Proving the ground-state spin of a ligand-bridged pair of ions of spin 1/2 and 3/2, with an extra electron as the hopping varies

The cluster has five orbitals and seven electrons, with model parameters in eV:
- ion A: orbital d₁ at ε = −3; U = 5
- ligand L: orbital p at ε = 0; no interaction
- ion B: orbitals d₁, d₂ and d₃ at ε = −9.8; U = 5, J = 0.8
Each atom has Σ εᵢnᵢ + U Σ nᵢ↑nᵢ↓, plus Kanamori's (U − 5J/2)nᵢnⱼ − 2J Sᵢ·Sⱼ + J(c†ᵢ↑c†ᵢ↓cⱼ↓cⱼ↑ + h.c.) for each pair of its orbitals. The hopping −t Σσ (c†ᵢσ cⱼσ + h.c.) has t = 1 for A(d₁)–L(p) and B(d₁)–L(p).

Let H(λ) be this Hamiltonian with every hopping multiplied by λ. E(S) is the finite model's lowest energy with seven electrons and total spin S. Which spin is lowest at each point of 0.6 ≤ λ ≤ 1.6?

Lower bounds are rounded down, intervals where the spin is proved are rounded inwards, and those that contain a crossing outwards. Percentages come from the printed intervals.

Values on a grid prove nothing in between, but each E is a minimum of functions linear in λ, and so is concave. It therefore lies above the chord through any two lower bounds, between their points, and below the straight line ⟨H(λ)⟩ of any one trial state, whose slope is that state's hopping energy per unit λ. The lower bounds below come from verified Cholesky factorizations (the numbers of multiplets are 40 for S = 1/2 and 10 for S = 3/2; 0.04 s in all), and the lines from the lowest state at each point, rounded upwards.

λ | E(1/2) ≥ | line above E(1/2) | E(3/2) ≥ | line above E(3/2)
0.6 | −22.8617 | −22.334 − 0.8793λ | −22.9115 | −22.3624 − 0.9149λ
1 | −23.3291 | −21.8845 − 1.4444λ | −23.3321 | −22.1773 − 1.1547λ
1.01 | −23.3436 | −21.8716 − 1.4573λ | −23.3437 | −22.1735 − 1.1585λ
1.6 | −24.3955 | −21.1095 − 2.0537λ | −24.0739 | −22.0042 − 1.2935λ

The lines above E(3/2) from λ = 0.6 and 1 meet at λ ≈ 0.7719, at a height of −23.0686. The rival chord, under E(1/2), is at −23.0626 there and clears both ends too, so S = 3/2 on that whole interval. The points were chosen one at a time, each near the middle of a long stretch that was still open. Using every interval's chords and the lines from its two ends, they decide this much:

point added | proved | share of the range left open
0.6 and 1.6 | S = 3/2 on (0.6, 0.68); S = 1/2 on (1.24, 1.6) | 56%
1 | S = 3/2 on (0.6, 1.004); S = 1/2 on (1.016, 1.6) | 1.2%
1.01 | S = 3/2 on (0.6, 1.0099); S = 1/2 on (1.0111, 1.6) | 0.12%

The quartet and the doublet cross somewhere in 1.0099 ≤ λ ≤ 1.0111. At λ = 1.01 their lines' slopes are −1.1585 and −1.4573, so raising λ favours the doublet.